Proving Temple's hypothesis for ¹Σg⁺, ³Σu⁺ and ¹Σu⁺ in two electrons on four charges 5/4 (line with spacings R, 3R/2 and R, R = 1.5 bohr)

Two electrons move in the continuum around fixed point charges: X(1), X(2), X(3) and X(4) lie on a line in that order, with spacings R, 3R/2 and R, where R = 1.5. In atomic units Ĥ = h₁ + h₂ + 1/r₁₂, with h = −∇²/2 − (5/4)/r_X(1) − (5/4)/r_X(2) − (5/4)/r_X(3) − (5/4)/r_X(4). Energies omit the Coulomb energy among the centres, 2·(25/16)/1.5 + (25/16)/2.25 + 2·(25/16)/3.75 + (25/16)/5.25 ≈ 3.909. The point group is D∞h, of whose rotations about the z axis only multiples of 45° are used to sort the states. In each of the sectors ¹Σg⁺ (totally symmetric), ³Σu⁺ (transforming like z) and ¹Σu⁺, the levels are E₀ ≤ E₁ ≤ …, with each multiplet counted once. How much repulsion must a bound on E₁ keep for Temple's inequality to bound E₀?

Bounds are rounded outwards (lower ones and ρ down, upper ones up). Gaps and widths come from the printed numbers, and the gaps are rounded up.

For a normalized ψ of K symmetrized correlated Gaussians, λ = ⟨Ĥ⟩ is an upper bound and r = (Ĥ − λ)ψ is the residual. If λ < ρ ≤ E₁, then (Ĥ − E₀)(Ĥ − ρ) ≥ 0, which gives Temple's E₀ ≥ λ − ‖r‖²/(ρ − λ). Even with half its kinetic energy, h is certified to stay above −3.8. So with T the electrons' kinetic energy and any s > 0, Ĥ + c ≥ (T + s)/2 for c = 7.6 + s/2. Dividing the product by Ĥ + c discounts the residual's short wavelengths, and gives the weighted bound E₀ ≥ λ − μ(ρ + c)/(ρ − λ) for a certified μ ≥ 2⟨r|(T + s)⁻¹|r⟩. Both norms are rounded up far enough to cover the rounding of λ.

The states of h below −0.67 are counted by the eigenvalues above 1 of its Birman–Schwinger kernel. Expanding that in 1540 Sturmians, with a bound on the rest, shows that eigenvalue number 24 is at most 0.986, so there are only 23: 5×σg + 4×σu + 3×πu + 2×πg + δg + δu. Gaussian orbitals |i⟩ approximate those, and σg + πg more, marked °, allow for correlation. Bounds on their residuals prove h ≥ Σ eᵢ|i⟩⟨i| − 0.67(1 − P), where P projects on all 26. These are the main ones used below, with their radius about the centre of charge, their mean inverse distance from each kind of centre (which shows where they sit) and their e:

orbital | √⟨r²⟩ | ⟨1/r_X(1)⟩ | ⟨1/r_X(2)⟩ | e
1σg | 1.76 | 0.53 | 0.87 | −2.6088
1σu | 2.12 | 0.64 | 0.79 | −2.4339
2σg | 2.51 | 0.71 | 0.56 | −1.8564
2σu | 2.69 | 0.65 | 0.67 | −1.5404
3σg | 3.1 | 0.31 | 0.43 | −1.1871
4σg | 4.4 | 0.33 | 0.33 | −0.8766
6σg° | 3.5 | 0.48 | 0.79 | −0.4950

Without repulsion a configuration has its bare energy, the sum of its e. A state with an electron outside P is only known to lie above −2.6088 − 0.67 = −3.2788, a ceiling on every bound from these orbitals. Bazley's projection restores part of the repulsion: by Cauchy–Schwarz, 1/r₁₂ is at least the operator that is (Q r₁₂ Q)⁻¹ on a set Q of configurations and 0 elsewhere, so that replacement lowers every level. A bound is set either by an eigenvalue of the matrix inside Q or by something left outside. Q starts from the lowest two configurations. Each later step adds the lowest one outside if that holds the bound down, and otherwise the one that gains most at that step. The first few give a certificate: with their bare energies D on a diagonal and a rounded matrix M ≥ Q r₁₂ Q, completing squares in D + M⁻¹ − x leaves as many negative ones as there are eigenvalues below x. That is done with the exact M⁻¹ and shown rounded, without terms under 0.0005, and rounding M and x can leave it a little below the table's row for the same configurations. The conclusions use each table's last row, and not these short certificates. Each table also shows how far below λ the two bounds on E₀ fall with that ρ, rounded up.

¹Σg⁺ has 6·7/2 (σg⊗σg) + 4·5/2 (σu⊗σu) + 3·4/2 (πu⊗πu) + 3·4/2 (πg⊗πg) + 1·2/2 (δg⊗δg) + 1·2/2 (δu⊗δu) = 45 configurations. With K = 256 (50 s), λ = −4.7552813, ‖r‖² = 0.0232, s = 1, c = 8.1 and μ = 1.71×10⁻⁶.

added to Q | its bare energy | ρ set by | ρ | ρ − λ | Temple gap | weighted gap
nothing |  | (1σu)² | −4.868 | −0.1127187 | no bound | no bound
(1σg)² | −2.6088 − 2.6088 = −5.2176 | Q's matrix | −4.768 | −0.0127187 | no bound | no bound
(1σu)² | −2.4339 − 2.4339 = −4.8678 | 1σg 2σg | −4.466 | 0.2892813 | 0.0802 | 0.0000215
1σg 2σg | −2.6088 − 1.8564 = −4.4652 | Q's matrix | −4.353 | 0.4022813 | 0.0577 | 0.0000160
(2σg)² | −1.8564 − 1.8564 = −3.7128 | Q's matrix | −4.338 | 0.4172813 | 0.0556 | 0.0000155
1σu 2σu | −2.4339 − 1.5404 = −3.9743 | Q's matrix | −4.329 | 0.4262813 | 0.0545 | 0.0000152
(2σu)² | −1.5404 − 1.5404 = −3.0808 | Q's matrix | −4.323 | 0.4322813 | 0.0537 | 0.0000150
all 45 |  | Q's matrix | −4.296 | 0.4592813 | 0.0506 | 0.0000142

In this order it takes two configurations to lift ρ above λ. For the first three, with x = −4.358:

rows of M | rows of M⁻¹, to four decimals | diagonal of D + M⁻¹ − x
2.23  −0.86  0.54 | 0.5219  0.1520  −0.0614 | −0.3377
−0.86  2.63  −0.80 | 0.1520  0.4636  0.1106 | −0.0462
0.54  −0.80  2.61 | −0.0614  0.1106  0.4298 | 0.3226

The quadratic form is about −0.338(v₁ − 0.450v₂ + 0.182v₃)² + 0.334(v₃ + 0.249v₂)² + 0.0015v₂². Outside Q nothing is below 1σu 2σu at −3.9743, so E₁ ≥ −4.358, against the table's −4.353.

³Σu⁺ has 6·4 (σg⊗σu) + 3·3 (πu⊗πg) + 1·1 (δg⊗δu) = 34 configurations. With K = 256 (51 s), λ = −4.71663962, ‖r‖² = 0.0186, s = 2, c = 8.6 and μ = 1.11×10⁻⁶.

added to Q | its bare energy | ρ set by | ρ | ρ − λ | Temple gap | weighted gap
nothing |  | 1σu 2σg | −4.291 | 0.42563962 | 0.0437 | 0.00001124
1σg 1σu | −2.6088 − 2.4339 = −5.0427 | 1σu 2σg | −4.291 | 0.42563962 | 0.0437 | 0.00001124
1σu 2σg | −2.4339 − 1.8564 = −4.2903 | 1σg 2σu | −4.150 | 0.56663962 | 0.0329 | 0.00000872
1σg 2σu | −2.6088 − 1.5404 = −4.1492 | Q's matrix | −3.973 | 0.74363962 | 0.0251 | 0.00000691
2σg 2σu | −1.8564 − 1.5404 = −3.3968 | Q's matrix | −3.954 | 0.76263962 | 0.0244 | 0.00000677
1σu 4σg | −2.4339 − 0.8766 = −3.3105 | Q's matrix | −3.950 | 0.76663962 | 0.0243 | 0.00000674
2σu 4σg | −1.5404 − 0.8766 = −2.4170 | Q's matrix | −3.948 | 0.76863962 | 0.0242 | 0.00000672
all 34 |  | Q's matrix | −3.944 | 0.77263962 | 0.0241 | 0.00000669

Dropping the repulsion already gives ρ > λ. For the first three, with x = −3.974:

rows of M | rows of M⁻¹, to four decimals | diagonal of D + M⁻¹ − x
3.32  −0.86  0.51 | 0.3264  0.0755  −0.0367 | −0.7423
−0.86  3.34  −0.78 | 0.0755  0.3367  0.0765 | 0.0204
0.51  −0.78  2.93 | −0.0367  0.0765  0.3681 | 0.1929

The quadratic form is about −0.742(v₁ − 0.102v₂ + 0.049v₃)² + 0.195(v₃ + 0.374v₂)² + 0.0009v₂². Outside Q nothing is below 1σu 3σg at −3.6210, so E₁ ≥ −3.974, against the table's −3.973.

¹Σu⁺ has 6·4 (σg⊗σu) + 3·3 (πu⊗πg) + 1·1 (δg⊗δu) = 34 configurations. With K = 256 (56 s), λ = −4.3191274, ‖r‖² = 0.0239, s = 2, c = 8.6 and μ = 4.24×10⁻⁶.

added to Q | its bare energy | ρ set by | ρ | ρ − λ | Temple gap | weighted gap
nothing |  | 1σu 2σg | −4.291 | 0.0281274 | 0.850 | 0.0006496
1σg 1σu | −2.6088 − 2.4339 = −5.0427 | 1σu 2σg | −4.291 | 0.0281274 | 0.850 | 0.0006496
1σu 2σg | −2.4339 − 1.8564 = −4.2903 | 1σg 2σu | −4.150 | 0.1691274 | 0.142 | 0.0001116
1σg 2σu | −2.6088 − 1.5404 = −4.1492 | Q's matrix | −3.925 | 0.3941274 | 0.0607 | 0.0000503
1σu 4σg | −2.4339 − 0.8766 = −3.3105 | Q's matrix | −3.917 | 0.4021274 | 0.0595 | 0.0000494
2σg 2σu | −1.8564 − 1.5404 = −3.3968 | Q's matrix | −3.911 | 0.4081274 | 0.0586 | 0.0000488
1σu 6σg° | −2.4339 − 0.4950 = −2.9289 | Q's matrix | −3.908 | 0.4111274 | 0.0582 | 0.0000484
all 34 |  | Q's matrix | −3.897 | 0.4221274 | 0.0567 | 0.0000473

Dropping the repulsion already gives ρ > λ. For the first three, with x = −3.925:

rows of M | rows of M⁻¹, to four decimals | diagonal of D + M⁻¹ − x
1.585  −0.274  0.440 | 0.6623  0.0351  −0.0912 | −0.4554
−0.274  2.442  −1.051 | 0.0351  0.4905  0.1791 | 0.1252
0.440  −1.051  2.792 | −0.0912  0.1791  0.4400 | 0.2158

The quadratic form is about −0.455(v₁ − 0.077v₂ + 0.200v₃)² + 0.234(v₃ + 0.735v₂)² + 0.0014v₂². Outside Q nothing is below 1σu 3σg at −3.6210, so E₁ ≥ −3.925.

Below, E₀ is enclosed by λ and the smallest gap. Separate Ritz calculations bound E₁ from above. The width of E₀'s enclosure is given relative to the ionization energy (the ion's ground energy, from a separate trial function, less this level's upper bound: −2.608 + 4.755 = 2.147 for ¹Σg⁺, −2.608 + 4.716 = 2.108 for ³Σu⁺, −2.608 + 4.319 = 1.711 for ¹Σu⁺).

sector | leading configurations of E₀ → E₁ (uncertified) | E₀ | width | E₁ | E₁ − E₀
¹Σg⁺ | (1σg)² (74%) → (1σu)² (63%) | [−4.7552955, −4.7552813] | 0.00066% | [−4.296, −4.250] | [0.459, 0.506]
³Σu⁺ | 1σg 1σu (98%) → 1σu 2σg (83%) | [−4.71664631, −4.71663962] | 0.00032% | [−3.944, −3.929] | [0.772, 0.788]
¹Σu⁺ | 1σg 1σu (86%) → 1σu 2σg (56%) | [−4.3191747, −4.3191274] | 0.0028% | [−3.897, −3.862] | [0.422, 0.458]

The lowest triplet is ³Σu⁺, as the same methods give ³Σg⁺ ≥ −4.0996, ³Πu ≥ −3.6917, ³Πg ≥ −3.5583 and at least −3.2788 in every other sector.